The best order of 6 unequal ions on a ring

6 classical particles move on a circle of radius 1: 2 of kind A (charge q = 1), 1 of kind B (charge q = 2), 2 of kind C (charge q = 4) and 1 of kind D (charge q = 6). A pair at chord distance r adds qq′/r. Find the order in the ground state, and enclose its energy E₀.

Bounds, including the cost of other orders, are rounded outwards (lower ones down, upper ones up), and the closest rival's energy down and its slack up. Percentages come from the printed bounds.

Clusters first. Each pair is best off diametrically opposite, which gives AA 1 × 0.5, AB 2 × 1, AC 4 × 2, AD 2 × 3, BC 2 × 4, BD 1 × 6, CC 1 × 8, CD 2 × 12. So E₀ ≥ 62.5. The sum of a triple's three such pair energies has the minimum (certified as below) AAB 2.859 (×1), AAC 5.032 (×2), AAD 7.158 (×1), ABC 7.859 (×4), ABD 11.073 (×2), ACC 13.321 (×2), ACD 18.665 (×4), BCC 18.276 (×1), BCD 24.912 (×2), CCD 36.823 (×1). Each pair lies in 4 triples, and dividing the total by 4 gives E₀ ≥ 69.97. The 15 clusters of 4, divided by 6, give 75.97. The 6 clusters of 5, divided by 4, give 81.14.

In a fixed cyclic order a pair's angle θ stays between 0 and 2π, and with r = 2 sin(θ/2) its energy has a second derivative of at least (1/8)qq′. Under shifts δ with Σqδ = 0, the pairs' Taylor terms ½ × (1/8)qq′(δ − δ′)² add up to (9/8)Σqδ², as Σq = 18. So trial angles with net torques G (per radian) bound their whole order by E ≥ E_trial − Σ (2/9)G²/q. Take ACBCAD at 0, 53.8, 116.4, 179.1, 232.9, 296.4 degrees. For each later particle, a row gives the distance, the pair energy and the torque on that particle, each calculated from the angles.
A₁ | 0.905, 4.420527, 4.3567 | 1.7, 1.176619, 0.3648 | 2, 2.000062, 0.0079 | 1.791, 0.558457, −0.1389 | 1.054, 5.693077, −4.591
C₂ | 1.039, 7.699428, 6.3317 | 1.776, 9.006812, 2.3294 | 2, 2.000062, 0.0079 | 1.709, 14.043977, −4.2694
B₃ | 1.041, 7.688396, 6.3102 | 1.701, 1.175983, 0.3639 | 2, 6, 0
C₄ | 0.905, 4.420527, 4.3567 | 1.708, 14.051438, 4.2801
A₅ | 1.052, 5.701103, 4.6064
particle | G | slack
A₁ | 0.0005 | 5.6×10⁻⁸
C₂ | −0.0429 | 0.00010
B₃ | 0.0224 | 5.6×10⁻⁵
C₄ | 0.0107 | 6.4×10⁻⁶
A₅ | −0.0168 | 6.3×10⁻⁵
D₆ | 0.0261 | 2.5×10⁻⁵
The rows' pair energies sum to 13.848742 + 32.750279 + 14.864379 + 18.471965 + 5.701103. The minimum for ACBCAD is therefore in [85.63621, 85.63647].

trial for ACBCAD | lower | upper | gap/E₀
equal spacing | 84.2 | 85.9 | 2.0%
equilibrium rounded to 5° | 85.24 | 85.70 | 0.54%
equilibrium rounded to 1° | 85.621 | 85.640 | 0.022%
equilibrium rounded to 0.1° | 85.63621 | 85.63647 | 0.00030%
Measured from the final upper bound, the cluster bounds leave 27%, 18%, 11% and 5.3%.

The closest rival, ACACBD, taken at 0, 53.7, 106.2, 158.7, 222, 296.4, has the torques −0.003, −0.006, −0.001, −0.027, 0.017, 0.021, so it can't go below its energy less its slack, 85.6587 − 0.0001 = 85.6586. Certifying all 16 orders (up to rotation and reflection) at their equilibria, in interval arithmetic, took 0.03 s.
rank | order | spacings, each to the nearest degree | E, at least
1 | ACBCAD | 54, 63, 63, 54, 64, 64 | 85.63642
2 | ACACBD | 54, 52, 52, 63, 74, 64 | 85.6586
3 | ABCCAD | 40, 62, 78, 54, 64, 62 | 85.7193
4 | ABDACC | 40, 73, 64, 54, 78, 52 | 85.755
5 | AACCBD | 31, 51, 78, 64, 74, 61 | 85.787
6 | ABCACD | 40, 62, 52, 53, 91, 62 | 85.821
7 | ABCADC | 39, 62, 54, 64, 91, 51 | 85.861
8 | ABDCAC | 40, 73, 91, 53, 52, 51 | 85.863
9 | ABCDAC | 39, 62, 91, 64, 53, 51 | 85.867
10 | AACBCD | 31, 51, 62, 63, 91, 61 | 85.873
11 | AACBDC | 31, 50, 63, 74, 91, 51 | 85.942
12 | ABACCD | 39, 39, 51, 79, 91, 61 | 85.982
13 | AABCCD | 30, 38, 61, 79, 91, 61 | 86.047
14 | AABDCC | 30, 38, 73, 91, 78, 50 | 86.104
15 | ABACDC | 38, 38, 51, 91, 91, 51 | 86.123
16 | AABCDC | 30, 38, 61, 91, 91, 50 | 86.209
The first equilibrium's energy is at most 85.63643. So 85.63642 ≤ E₀ ≤ 85.63643, and the ground state is ACBCAD. Any inequivalent order costs at least 0.022 more, about 0.026% of E₀.